Critical couplings of the finite-range well (1 − r)³/r, from Birman–Schwinger traces

In the continuum in three dimensions, H = −∇² − g v(r) (ħ = 1, mass ½), with v(r) = (1 − r)³/r for r < 1 and v = 0 beyond. Bound states with ℓ = 0 appear at couplings g₁ < g₂ < …. Bound the first two from the sums Tₙ = Σⱼ gⱼ⁻ⁿ, then repeat for ℓ = 1 and for ℓ = 2.

Bounds are rounded outwards (lower ones down, upper ones up). Percentages come from the printed numbers.

At zero energy the radial function is f, with f″ + 2f′/r = −g v f and f(0) = 1. It joins 1/r at r = 1 when the Jost function D(g) = f(1) + f′(1) vanishes. In f = Σ(−g)ⁿfₙ, with f₀ = 1, the step from v fₙ to fₙ₊₁ turns r^p into r^(p+2)/((p + 2)(p + 3)). With D = Σ(−g)ⁿdₙ, so that dₙ₊₁ = ∫₀¹ r v fₙ dr:

v f₀ = 1/r − 3 + 3r − r²
f₁ = r/2 − r²/2 + r³/4 − r⁴/20
d₁ = 1 − 3/2 + 1 − 1/4 = 1/4 = 0.25
v f₁ = 1/2 − 2r + 13r²/4 − 14r³/5 + 7r⁴/5 − 2r⁵/5 + r⁶/20
f₂ = r²/12 − r³/6 + 13r⁴/80 − 7r⁵/75 + r⁶/30 − r⁷/140 + r⁸/1440
d₂ = 1/4 − 2/3 + 13/16 − 14/25 + 7/30 − 2/35 + 1/160 = 307/16800 ≈ 0.01827381
v f₂ = r/12 − 5r²/12 + 73r³/80 − 1397r⁴/1200 + 387r⁵/400 − 1539r⁶/2800 + 10859r⁷/50400 − 191r⁸/3360 + 31r⁹/3360 − r¹⁰/1440
f₃ = r³/144 − r⁴/48 + 73r⁵/2400 − 1397r⁶/50400 + 387r⁷/22400 − 171r⁸/22400 + 10859r⁹/4536000 − 191r¹⁰/369600 + 31r¹¹/443520 − r¹²/224640
d₃ = 6269/9979200 ≈ 0.0006282067
d₄ ≈ 0.00001250415, d₅ ≈ 1.620946×10⁻⁷, d₆ ≈ 1.476321×10⁻⁹

Decimals are shown rounded, and later steps use unrounded values. D is the determinant Π(1 − g/gⱼ) of a positive kernel, so T₁ = d₁, T₂ = d₁T₁ − 2d₂, and so on by Newton's identities:

T₂ = 1/16 − 307/8400 = 109/4200 ≈ 0.02595238
T₃ = 109/16800 − 307/67200 + 6269/3326400 = 25309/6652800 ≈ 0.003804263
T₄ ≈ 0.0009510657 − 0.0004742489 + 0.0001570517 − 0.00005001660 ≈ 0.0005838519
T₅ ≈ 0.00009043250, T₆ ≈ 0.00001403594

Positivity means Tₙ^(−1/n) < g₁ < Tₙ₋₁/Tₙ. By Bonferroni's inequalities, the first zero of D cut off at order n is a lower bound for odd n and an upper one for even n. A validated node count gives 6.4388380 < g₁ < 6.4388381, and brackets give each printed bound's relative error, from the middle of that interval.

n | Tₙ^(−1/n) | Tₙ₋₁/Tₙ | zero at order n
1 | 4.00 (38%) | none | 4.00 (38%)
2 | 6.20 (3.7%) | 9.64 (50%) | none
3 | 6.405 (0.53%) | 6.83 (6.1%) | 6.22 (3.4%)
4 | 6.4331 (0.089%) | 6.516 (1.2%) | 6.461 (0.34%)
5 | 6.4377 (0.018%) | 6.457 (0.28%) | 6.4375 (0.021%)
6 | 6.43862 (0.0034%) | 6.4430 (0.065%) | 6.438893 (0.00085%)

Four traces also define a 2×2 Ritz problem, (T₁ − gT₂)(T₃ − gT₄) = (T₂ − gT₃)², or g² − 69.46773g + 408.1876 = 0. Its roots G₁ ≈ 6.4805 and G₂ ≈ 62.987 give g₁ ≤ 6.481, 1.8 times closer than T₃/T₄, and g₂ ≤ 63.0. Taking G₂⁻⁴ ≈ 6.35×10⁻⁸ out of T₄ raises that trace's bound from 6.43315 to g₁ ≥ 6.43333, which removes 3.2% of its error. Taking G₁⁻² ≈ 0.023811 out of T₂ gives g₂ ≥ 21.6, which is 19% below the node count's g₂ ≈ 26.670.

For ℓ = 1, the divisor is (p + 2)(p + 5) and D = f(1) + f′(1)/3:
v f₀ = 1/r − 3 + 3r − r²
f₁ = r/4 − 3r²/10 + r³/6 − r⁴/28
d₁ = 1/3 − 1/2 + 1/3 − 1/12 = 1/12 ≈ 0.08333333
v f₁ = 1/4 − 21r/20 + 109r²/60 − 59r³/35 + 127r⁴/140 − 23r⁵/84 + r⁶/28
f₂ = r²/40 − 7r³/120 + 109r⁴/1680 − 59r⁵/1400 + 127r⁶/7560 − 23r⁷/5880 + r⁸/2464
d₂ = 1/24 − 7/60 + 109/720 − 59/525 + 127/2520 − 23/1764 + 1/672 = 1007/352800 ≈ 0.002854308
d₃ = 15881/288149400, d₄ ≈ 6.898049×10⁻⁷
T₂ = 1/144 − 1007/176400 = 109/88200 ≈ 0.001235828
T₃ = 109/1058400 − 1007/4233600 + 15881/96049800 = 6689/219542400 ≈ 0.00003046792
T₄ ≈ 2.53899323×10⁻⁶ − 3.52743327×10⁻⁶ + 4.59281424×10⁻⁶ − 2.75921942×10⁻⁶ ≈ 8.451548×10⁻⁷
Then g² − 282.1384g + 8708.871 = 0, so 32.98 ≤ g₁ ≤ 35.3 and, from T₃, 50.6 ≤ g₂ ≤ 247.

For ℓ = 2, the divisor is (p + 2)(p + 7) and D = f(1) + f′(1)/5:
v f₀ = 1/r − 3 + 3r − r²
f₁ = r/6 − 3r²/14 + r³/8 − r⁴/36
d₁ = 1/5 − 3/10 + 1/5 − 1/20 = 1/20 = 0.05
v f₁ = 1/6 − 5r/7 + 71r²/56 − 611r³/504 + 113r⁴/168 − 5r⁵/24 + r⁶/36
f₂ = r²/84 − 5r³/168 + 71r⁴/2016 − 611r⁵/25200 + 113r⁶/11088 − 5r⁷/2016 + r⁸/3744
d₂ = 1/60 − 1/21 + 71/1120 − 611/12600 + 113/5040 − 1/168 + 1/1440 = 1/900 ≈ 0.001111111
v f₂ = r/84 − 11r²/168 + 323r³/2016 − 11647r⁴/50400 + 17293r⁵/79200 − 349r⁶/2475 + 32189r⁷/514800 − 2657r⁸/144144 + 43r⁹/13104 − r¹⁰/3744
f₃ = r³/2016 − 11r⁴/6048 + 323r⁵/100800 − 11647r⁶/3326400 + 17293r⁷/6652800 − 349r⁸/257400 + 32189r⁹/64864800 − 2657r¹⁰/21621600 + 43r¹¹/2306304 − r¹²/763776
d₃ = 19171/1297296000 ≈ 0.00001477766
d₄ ≈ 1.334940×10⁻⁷
T₂ = 1/400 − 1/450 = 1/3600 ≈ 0.0002777778
T₃ = 1/72000 − 1/18000 + 19171/432432000 = 1153/432432000 ≈ 2.666315×10⁻⁶
T₄ ≈ 1.3331576×10⁻⁷ − 3.0864198×10⁻⁷ + 7.3888303×10⁻⁷ − 5.3397608×10⁻⁷ ≈ 2.958073×10⁻⁸
Then g² − 666.6409g + 50698.44 = 0, so 76.2 ≤ g₁ ≤ 87.6 and, from T₃, 94 ≤ g₂ ≤ 580.

In these two cases node counts give g₁ ≈ 33.472 and 79.306, and g₂ ≈ 69.656 and 131.19, so g₂/g₁ goes from 4.14 to 2.08 and 1.65. Bargmann's 1/T₁ now falls short of g₁ by 64% and 75%, and T₂^(−1/2) by 15% and 24%. Since 63.0 < 76.2, the second ℓ = 0 level binds before the first ℓ = 2 level.